Quantum bond vibrations in a C₁₄H₁₂ skeleton with two six-membered rings

In a Su–Schrieffer–Heeger model without Coulomb terms, 14 π electrons in all, each of spin ½, move on 14 carbon atoms, bonded along 1–2–3–4–5–6–7–8–9–10–11–12–3, 5–13–14, 6–11. The one-electron matrix h has −t on each of the 15 bonds, and each t is the coordinate of its own untruncated oscillator, with the potential (t − 1)²/κ and the quantum ω. In units of an unstrained bond's hopping, κ = 0.4 and ω = 0.1. Enclose the ground energy E, counted from the free oscillators' zero-point energy.

Bounds are rounded outwards (lower ones down, upper ones up), and both terms of a bond's energy are rounded so as to lower it. The tables' gaps come from the printed numbers.

At t = 1, det(x + h) = (x − 1)(x + 1)(x¹² − 14x¹⁰ + 71x⁸ − 163x⁶ + 170x⁴ − 71x² + 9). The occupied Hückel levels are −2.400, −1.826, −1.641, −1.203, −1.000, −0.736, −0.471, which before rounding give −18.555. A Lewis structure that doubles 1–2, 3–12, 4–5, 6–11, 7–8, 9–10, 13–14, at t = 1.4, gives E ≤ −7·2.4 = −16.8.

At any geometry the electrons' energy is at least −tr|X|, with X = h − μ, and tr|X| ≤ tr(A + XA⁻¹X)/2 for every matrix A > 0. That is quadratic in the t's, so H lies above a set of softened harmonic oscillators. For μ = 0 and a diagonal A, each atom adds −A/2. A bond gains −ct², with c the mean of 1/A on its two atoms, and its ground energy is −c/(1 − κc) + (ω/2)(√(1 − κc) − 1).
A = 1.9, as in McClelland's bound, gives E ≥ −14·0.95 − 15(0.6667 + 0.0056) = −23.3845. Better, take A = 1.4 on the two atoms with one bond, 1.8 on the eight atoms with two bonds and 2.2 on the four atoms with three bonds:
two bonds of type 1–2: c = 40/63, 1 − κc = 47/63, energy −0.8511 − 0.0069
three bonds of type 2–2: c = 5/9, 1 − κc = 7/9, energy −0.7143 − 0.006
eight bonds of type 2–3: c = 50/99, 1 − κc = 79/99, energy −0.633 − 0.0054
two bonds of type 3–3: c = 5/11, 1 − κc = 9/11, energy −0.5556 − 0.0048
So E ≥ −(2·1.4 + 8·1.8 + 4·2.2)/2 − 2·0.858 − 3·0.7203 − 8·0.6384 − 2·0.5604 = −23.1049.

From above, relaxing the bonds to t = 1 + κp, with p the bond order, moves the levels to −2.95, −2.27, −2.04, −1.51, −1.30, −0.99, −0.65, at an elastic cost of 2.446. From the unrounded levels, that determinant gives E ≤ −20.987, and mixing in states with one phonon and one electron–hole pair gives E ≤ −21.016 (30 ms). The unrounded levels' HOMO–LUMO gap goes from 0.942 to 1.308. The tables give upper minus lower bound relative to the upper bound's gain over Hückel, here 2.461. The choice A = |X|, with μ at the Fermi level, makes the inequality exact at one geometry. At the relaxed one its diagonal is 1.27, 1.69, 1.97, 1.57, 1.92, 1.93, 1.63, 1.67, 1.68, 1.62, 1.98, 1.54, 1.70, 1.26. The first two rows are worked above, and each later bound is a separate certificate with a full matrix A.
A | E ≥ | gap
a number | −23.3845 | 96%
by number of bonds | −23.1049 | 85%
|X| with every t ≈ 1.25 | −21.172 | 6.3%
|X| at the relaxed geometry | −21.106 | 3.7%
optimized (8 ms) | −21.106 | 3.7%

At the relaxed geometry the comparison potential touches the true one and is convex, so for classical nuclei that geometry is the global minimum (to 10⁻⁶ in energy). The optimized A leaves frequencies of 0.79, 0.80, 0.80, 0.81, 0.81, 0.82, 0.83, 0.85, 0.86, 0.86, 0.88, 0.88, 0.89, 0.89, 0.90 times ω. Against the determinant it loses 0.119, 0.60% of that in the potential's minimum and 99.40% in zero-point energy, while the phonon admixture gains 0.029. Uncertified:
bonds | Hückel p | relaxed t | mean t in the lower bound
1–2 | 0.91 | 1.37 | 1.37
2–3 | 0.41 | 1.15 | 1.15
3–4 | 0.57 | 1.22 | 1.22
3–12 | 0.65 | 1.27 | 1.27
4–5 | 0.67 | 1.28 | 1.27
5–6 | 0.50 | 1.20 | 1.20
5–13 | 0.42 | 1.15 | 1.15
6–7 | 0.57 | 1.23 | 1.22
6–11 | 0.52 | 1.21 | 1.21
7–8 | 0.71 | 1.29 | 1.29
8–9 | 0.61 | 1.24 | 1.24
9–10 | 0.72 | 1.29 | 1.29
10–11 | 0.55 | 1.22 | 1.22
11–12 | 0.56 | 1.22 | 1.22
13–14 | 0.90 | 1.37 | 1.37

one change | range of relaxed t | E ≥, relaxed A | E ≥, optimized A | E ≤ | gap
ω = 0.03 | as above | −21.024 | −21.024 | −20.996 | 1.1%
ω = 0.3 | as above | −21.343 | −21.337 | −21.066 | 11%
ω = 0.5 | as above | −21.579 | −21.562 | −21.109 | 18%
ω = 1 | as above | −22.170 | −22.108 | −21.196 | 35%
κ = 0.1 | 1.04 to 1.09 | −19.195 | −19.195 | −19.169 | 4.2%
κ = 0.2 | 1.08 to 1.18 | −19.833 | −19.832 | −19.783 | 4.0%
κ = 0.3 | 1.11 to 1.28 | −20.470 | −20.469 | −20.399 | 3.8%
κ = 1.2 | 1.36 to 2.14 | −26.198 | −26.195 | −25.983 | 2.9%
κ = 1.5 | 1.42 to 2.44 | −28.112 | −28.109 | −27.862 | 2.7%